Bounds along a uniform stretch of NeB¹³⁺

Two electrons move in the continuum around fixed nuclei: Ne and B are a distance R apart. In atomic units Ĥ = h₁ + h₂ + 1/r₁₂ + 50/R, with h = −∇²/2 − 10/r_Ne − 5/r_B, and the last term of Ĥ is the Coulomb energy among the centres. The point group is C∞v, of whose rotations about the z axis only multiples of 45° are used to sort the states. Enclose the lowest singlet and triplet at R = 0.25, 0.4 and 1, and the two-electron levels between those sizes.

Bounds are rounded outwards (lower ones down, upper ones up), with a²L rounded down and the tangents' coefficients up. Gaps come from the printed numbers.

Certified lower bounds on the lowest few levels of h are:

R | 1σ | 2σ | 3σ | 1π
0.25 | −70.952 | −34.463 | −21.736 | −24.848
0.4 | −62.815 | −33.634 | −19.679 | −22.492
1 | −55.011 | −23.065 | −17.837 | −17.356

The electrons' repulsion is positive, so filling those levels gives a lower bound, called bare. Bazley's bound restores part of the repulsion, by the Cauchy–Schwarz inequality 1/r₁₂ ≥ (Q r₁₂ Q)⁻¹ on a set Q of orbital pairs. Correlated Gaussians give the upper bound. If that lies below Bazley's bound ρ on the next level of the same symmetry (or a later one, if several are treated together), their residual, weighted by the inverse kinetic energy, gives a third lower bound (Temple and Lehmann). The lowest singlet has no node and so is totally symmetric, while for other spins the lower bounds are taken over every symmetry and Gaussians are tried in the likeliest. The leading configurations' weights are uncertified. These first tables omit the Coulomb energy among the centres, and give in brackets the gap to the upper bound as a share of the trial function's mean electron repulsion W.

R | lowest singlet found | W | bare | Bazley | ρ | best enclosure
0.25 | ¹Σ⁺ (1σ)² over 99% | 5.934 | −141.904 | −136.355 (9.0%) | −101.43 | [−135.8212885, −135.8212506] (0.00064%)
0.4 | ¹Σ⁺ (1σ)² over 99% | 5.827 | −125.630 | −120.274 (11%) | −93.6 | [−119.618109, −119.617943] (0.0028%)
1 | ¹Σ⁺ (1σ)² over 99% | 5.935 | −110.022 | −104.595 (11%) | −76.91 | [−103.9207477, −103.9207006] (0.00079%)

R | lowest triplet found | W | bare | Bazley | ρ | best enclosure
0.25 | ³Σ⁺ 1σ 2σ over 99% | 3.013 | −105.415 | −102.418 (1.9%) | −90.54 | [−102.361057, −102.360579] (0.016%)
0.4 | ³Σ⁺ 1σ 2σ over 99% | 2.456 | −96.449 | −94.058 (4.3%) | −80.44 | [−93.953342, −93.953071] (0.011%)
1 | ³Σ⁺ 1σ 2σ over 99% | 1.137 | −78.076 | −76.924 (1.6%) | −70.96 | [−76.906276, −76.905665] (0.054%)

R | triplet − singlet with Bazley's bounds | with the best
0.25 | [33.4032506, 33.994421] | [33.4601936, 33.4607095]
0.4 | [25.559943, 26.320929] | [25.664601, 25.665038]
1 | [26.9967006, 27.689335] | [27.0144246, 27.0150827]

Scaling lengths by R turns R²Ĥ into a kinetic energy plus R times a fixed potential, so for the total energy R²E is concave. At each size a, adding the centres' unrounded energy gives totals L ≤ E ≤ U. Chords of a²L bound R²E from below, and the trial function, of kinetic energy T, gives the tangent a²T + a(U − T)R from above. U is raised by 0.0001, which covers the rounding of T for R ≥ a/2.

a | singlet [L, U] | T | a²L | tangent | halfway to the next size
0.25 | [64.1787, 64.1789] | 95.0718 | 4.0111 | 5.9420 − 7.7232R | E(0.325) ∈ [23.0, 32.5]
0.4 | [5.3818, 5.3822] | 92.1425 | 0.8610 | 14.7428 − 34.7041R | E(0.7) ∈ [−55, −19]
1 | [−53.9208, −53.9206] | 93.8627 | −53.9208 | 93.8627 − 147.7833R | —

a | triplet [L, U] | T | a²L | tangent | halfway to the next size
0.25 | [97.6389, 97.6396] | 85.5778 | 6.1024 | 5.3487 + 3.0155R | E(0.325) ∈ [52.4, 59.5]
0.4 | [31.0466, 31.0471] | 74.7603 | 4.9674 | 11.9617 − 17.4852R | E(0.7) ∈ [−23, 0]
1 | [−26.9063, −26.9055] | 61.8557 | −26.9063 | 61.8557 − 88.7612R | —